An electron outside a charged metal sphere

The sphere has radius a = 60 and charge 1, and the electron has ℓ = 4. At height z, with the centrifugal term included, v = 0.25/z − 0.25/(z + 120) − 40/(z + 60)² + 1/(z + 60). In atomic units H = −½ d²/dz² + V on the continuum z > 0, with a hard wall at 0 and V = −v. Enclose E, the second level.

Bounds are rounded outwards (lower ones down, upper ones up). Gaps come from the printed numbers.

Near 0, v ≈ 0.25/z + 1/288, and far out v ≈ 1/(z + 60) − 10/(z + 60)² + 108000/(z + 60)⁴.

Some values, each from the unrounded v:
z | z·v | V
0.7 | 0.252 | −0.361
2 | 0.257 | −0.129
6 | 0.274 | −0.0457
10 | 0.292 | −0.0292
20 | 0.339 | −0.0170
40 | 0.428 | −0.0107
60 | 0.500 | −0.00833
100 | 0.605 | −0.00605

Temple's E ≥ ⟨H⟩ − variance/(ρ − ⟨H⟩) needs a floor ρ under all but two levels. Counting nodes in a staircase below V gives ρ = −0.00784.

Lehmann's and Ritz's bounds from z (1 + (α − 0.25)z)exp(−αz), with a geometric sequence of α chosen afresh in each row. The moments (uncertified) are Ritz's, and the variance is that of the mixture with the highest Temple bound. Gaps are relative to the binding at the best upper bound.
functions | first α | ratio | ⟨z⟩ | ⟨v⟩ | variance | lower | upper | gap/binding | seconds, given the α
2 | 0.12 | 1.2 | 24.3 | 0.0199 | 1.3e-8 | −0.0122328 | −0.0122298 | 2.5e-4 | 0.02
3 | 0.089 | 1.3 | 24.1 | 0.0200 | 1.2e-8 | −0.01223189 | −0.01223095 | 7.7e-5 | 0.02
4 | 0.1 | 1.2 | 24.1 | 0.0200 | 3.4e-9 | −0.01223125 | −0.01223111 | 1.1e-5 | 0.02
6 | 0.09 | 1.2 | 24.1 | 0.0200 | 4.1e-12 | −0.01223116866 | −0.01223116796 | 5.7e-8 | 0.03

So −0.01223116866 ≤ E ≤ −0.01223116796. Half of the variance comes from z < 23 with two functions, and from z < 52 with 6. The state is bound by about 333 meV, 1.3 nm above the wall on average.

Some low levels:
level | lower | upper
1 | −0.035203 | −0.035202
2 | −0.012232 | −0.012231
3 | −0.007685 | −0.007684
4 | −0.005677 | −0.005676